9 repelling beads joined by 15 springs

Classical beads a to i move in three dimensions. Each of the springs ab, ah, bc, bd, bi, cd, ce, ch, de, dg, ef, eh, fg, fh, fi has the energy r²/2, and each of the 36 pairs of beads adds 1/r³, r being their distance. Springs can cross. Enclose the lowest energy E₀.

Bounds are rounded outwards (lower ones down, upper ones up), the best c down, and energies in other dimensions up. Unless stated otherwise, gaps come from the printed bounds, and shares of the gap are rounded so that they add up.

For any w > 0, 1/r³ ≥ m(w) − wr²/2 with m = (5/2)(w/3)^(3/5), and equality at w = 3/r⁵. Giving each pair a weight w leaves Σ m(w) plus a quadratic form in the positions, with the matrix Ω = L − L(w), where L is the springs' graph Laplacian and L(w) that of the weights. So Ω ⪰ 0 proves E₀ ≥ Σ m(w).

Equal weights. The degrees are 2, 4, 4, 4, 4, 4, 2, 4, 2, and det(λ − L) = λ(λ² − 7λ + 9)(λ² − 8λ + 13)(λ⁴ − 15λ³ + 78λ² − 163λ + 113). Its lowest nonzero root, 1.4169, must cover the eigenvalue 9w of L(w), so w = 0.1574 (rounded down) and E₀ ≥ 15.35.

Paths. There are 15, 20, 1 pairs at graph distances D = 1, 2, 3. Try w = c/D⁵. By Cauchy–Schwarz a pair's r² is at most D times the sum of r² along a shortest path, so it loads each spring there by c/D⁴, shared equally among such paths. The loads, divided by c, are
bi fi: 1 + 4/16 = 1.25
bd fh: 1 + (7/2)/16 + (1/2)/81 = 1.2249
ab ah dg fg: 1 + 3/16 + (1/2)/81 = 1.1937
bc ef: 1 + (5/2)/16 = 1.1563
ch de: 1 + 2/16 = 1.125
cd eh: 1 + (3/2)/16 = 1.0938
ce: 1 + 1/16 = 1.0625
Loads up to 1 keep Ω ⪰ 0, so c ≈ 0.8000. The unrounded c gives m ≈ 1.1312, 0.1414, 0.0419 and E₀ ≥ 19.83. Testing Ω directly allows c = 0.8808, for 21.01.

Free weights. E is convex in the Gram matrix of the beads, so its minimum in 8 dimensions is easy to find, and its unrounded distances give the best w, here rounded down.
pairs | D | r | w | m | r in 3D
ab fg | 1 | 1.361 | 0.641 | 0.9903 | 1.36
ah dg | 1 | 1.345 | 0.681 | 1.0270 | 1.34
bc ef | 1 | 1.317 | 0.757 | 1.0943 | 1.32
bd fh | 1 | 1.383 | 0.593 | 0.9451 | 1.39
bi fi | 1 | 1.369 | 0.623 | 0.9736 | 1.37
cd eh | 1 | 1.259 | 0.949 | 1.2532 | 1.26
ce | 1 | 1.245 | 1 | 1.2932 | 1.25
ch de | 1 | 1.331 | 0.717 | 1.0592 | 1.33
ac eg | 2 | 1.743 | 0.186 | 0.4714 | 1.73
ad gh | 2 | 2.437 | 0.0348 | 0.1724 | 2.48
ae cg | 2 | 2.390 | 0.0384 | 0.1829 | 2.39
af bg | 2 | 2.229 | 0.0544 | 0.2254 | 2.24
ai gi | 2 | 1.969 | 0.101 | 0.3268 | 1.94
be cf | 2 | 2.004 | 0.0928 | 0.3106 | 2.01
bf | 2 | 1.868 | 0.132 | 0.3837 | 1.87
bh df | 2 | 1.703 | 0.209 | 0.5055 | 1.70
ci ei | 2 | 2.324 | 0.0442 | 0.1990 | 2.36
dh | 2 | 1.972 | 0.1 | 0.3248 | 2.00
di hi | 2 | 2.007 | 0.0921 | 0.3092 | 2.00
ag | 3 | 3.123 | 0.0101 | 0.0821 | 3.21
Ω has the diagonal 0.253, 0.898, 0.216, 0.624, 0.216, 0.898, 0.253, 0.624, 0.279, and exact elimination finds only the positive pivots 0.253, 0.389, 0.08, 0.248, 0.007, 0.02, 0.002, 0.002. So E₀ ≥ 22.175. Weights of 14 digits (<0.01 s) give 22.1916, and with the best of 150 descents in 3D,
22.1916 ≤ E₀ ≤ 22.1936.

Relative to the upper bound, the gap is 31% with equal weights, 11% with paths, 5.3% with the best c and 0.0090% with free weights. The relaxed optimum spans 4 dimensions (numerically), with Σx² = 6.63, 4.10, 2.71, 0.282 along its principal axes. The trial has Σx² = 6.91, 4.20, 2.73. Of the gap, from unrounded values, 18.7% is the quadratic form Ω, and the tangents lose 81.3%, led by the rows of ai (21.7%), ad (14.9%) and ci (12.9%). The best energies found in 1D (50.5634) and in 2D (25.5882) obey the same bound.